Lower bounds from smaller clusters, for a negative biexciton with hole masses 10 and 5 and electron mass 1

Five point charges move in continuous three-dimensional space, with H = Σ pᵢ²/2mᵢ + Σᵢ<ⱼ qᵢqⱼ/rᵢⱼ and ħ = 1. Particles 1 to 5 have charges +1, +1, −1, −1, −1 and masses 10, 5, 1, 1, 1. E is the bottom of the spectrum, at zero total momentum. No exclusion principle is imposed, as if identical particles were bosons or all had different internal states. Labels such as 13 name groups of particles. Bound E by splitting H.

Bounds are rounded outwards (lower ones down, upper ones up). Gaps, and percentages of them, come from the printed numbers.

If H is split into pieces, E is at least the sum of their ground energies. An attraction −g/r with kinetic energy νk²/2, where the momentum k is conjugate to the separation, has the ground energy −g²/(2ν). An isolated pair has ν = 1/mᵢ + 1/mⱼ:
attracting pairs | g | ν | energy alone
13, 14, 15 | 1 | 1.1 | −5/11
23, 24, 25 | 1 | 1.2 | −5/12

Drop the repulsions (12, 34, 35, 45) and divide each particle's kinetic energy equally among its attractions. Rounded down, the pairs get ν₁₃ = ν₁₄ = ν₁₅ = 8/15; ν₂₃ = ν₂₄ = ν₂₅ = 17/30, so E ≥ −½[3 × 1/(8/15) + 3 × 1/(17/30)] ≥ −5.4596. Tuning the shares was found to gain under 1%.

At zero total momentum p₁ can be eliminated, and any combination Σcₙpₙ with cⱼ − cᵢ = 1 (and c₁ = 0) is conjugate to the separation of i and j. A semidefinite program picks
k₁₃ = 0.236p₂ + p₃ + 0.13p₄ + 0.13p₅, ν₁₃ = 0.697
k₁₄ = 0.236p₂ + 0.13p₃ + p₄ + 0.13p₅, ν₁₄ = 0.697
k₁₅ = 0.236p₂ + 0.13p₃ + 0.13p₄ + p₅, ν₁₅ = 0.697
k₂₃ = −0.29p₂ + 0.71p₃ − 0.098p₄ − 0.098p₅, ν₂₃ = 0.723
k₂₄ = −0.29p₂ − 0.098p₃ + 0.71p₄ − 0.098p₅, ν₂₄ = 0.723
k₂₅ = −0.29p₂ − 0.098p₃ − 0.098p₄ + 0.71p₅, ν₂₅ = 0.723
To three decimals, Σνk² is 0.299p₂² + 1.099p₃² + 1.099p₄² + 1.099p₅² + 0.199p₂·p₃ + 0.199p₂·p₄ + 0.199p₂·p₅ + 0.199p₃·p₄ + 0.199p₃·p₅ + 0.199p₄·p₅, and twice the kinetic energy is 0.3p₂² + 1.1p₃² + 1.1p₄² + 1.1p₅² + 0.2p₂·p₃ + 0.2p₂·p₄ + 0.2p₂·p₅ + 0.2p₃·p₄ + 0.2p₃·p₅ + 0.2p₄·p₅. Unrounded, the latter minus the former is positive semidefinite. So E ≥ −½[3 × 1/0.697 + 3 × 1/0.723] ≥ −4.2268.

A triple can also keep part of a repulsion. Each takes a positive part of the kinetic form, which fixes its three ν (rounded here, with their shares of the isolated values; the rest of each is spent in triples that lack that pair). Its energy is at least inf (hφ)/φ for its Hamiltonian h and any φ > 0 (Barta). Here log φ is a polynomial of 255 terms in compactified distances, and Bernstein expansions verify the infimum. With optimized shares:
134 (and likewise 135, 145): potential −0.365/r₁₃ − 0.365/r₁₄ + 0.46/r₃₄, with ν₁₃ = 0.2894 (26%), ν₁₄ = 0.2894 (26%), ν₃₄ = 0.1950 (9.8%). Its pair 13 alone would have −0.2302, and the triple is above −0.23048.
234 (and likewise 235, 245): potential −0.365/r₂₃ − 0.365/r₂₄ + 0.54/r₃₄, with ν₂₃ = 0.2992 (25%), ν₂₄ = 0.2992 (25%), ν₃₄ < 0.0001. Its pair 23 alone would have −0.2226, and the triple is above −0.22316.
123 (and likewise 124, 125): potential −0.27/r₁₃ − 0.27/r₂₃ + (1/3)/r₁₂, with ν₁₃ = 0.2881 (26%), ν₂₃ = 0.2881 (24%), ν₁₂ < 0.0001. Its pair 13 alone would have −0.1265, and the triple is above −0.12698.
So E ≥ −3 × 0.23048 − 3 × 0.22316 − 3 × 0.12698 ≥ −1.7419.

From above, 300 correlated Gaussians give E ≤ −1.0061, in ball arithmetic. Relative to that energy:
pieces | E ≥ | gap | seconds
pairs, equal shares | −5.4596 | 443% | –
pairs, mixed momenta | −4.2268 | 320% | 0.03
triples | −1.7419 | 73% | 75
Thus −1.7419 ≤ E ≤ −1.0061, from the row for triples. Triples close 77% of the gap that pairs leave.

The rest is uncertified. The triples' own trial energies add up to −1.7379, so up to about 0.54% of their gap comes from bounding them, and the rest from the splitting. With the repulsions dropped, the best triples would give about −4.04. In the Gaussian state the repulsion is 0.490 (12) and 1.07 (34, 35, 45), or 48% of the pairs' gap of 3.2207. Each triple's mean in that state exceeds its bound. The last column is the loss, relative to |E|, of the best splitting without that triple and its copies.
triple | mean | excess, over all copies | loss without it
134 (×3) | −0.14801 | 0.24741 | 50%
234 (×3) | −0.11060 | 0.33768 | 49%
123 (×3) | −0.07679 | 0.15057 | 37%

The relaxations' optimal ⟨1/r⟩, beside the Gaussian state's:
pairs | coupling | pairs' optimum | triples' optimum | Gaussians
12 | +1 | dropped | 0.25 | 0.490
13, 14, 15 | −1 | 1.43 | 0.63 | 0.611
23, 24, 25 | −1 | 1.38 | 0.61 | 0.579
34, 35, 45 | +1 | dropped | under 0.003 | 0.356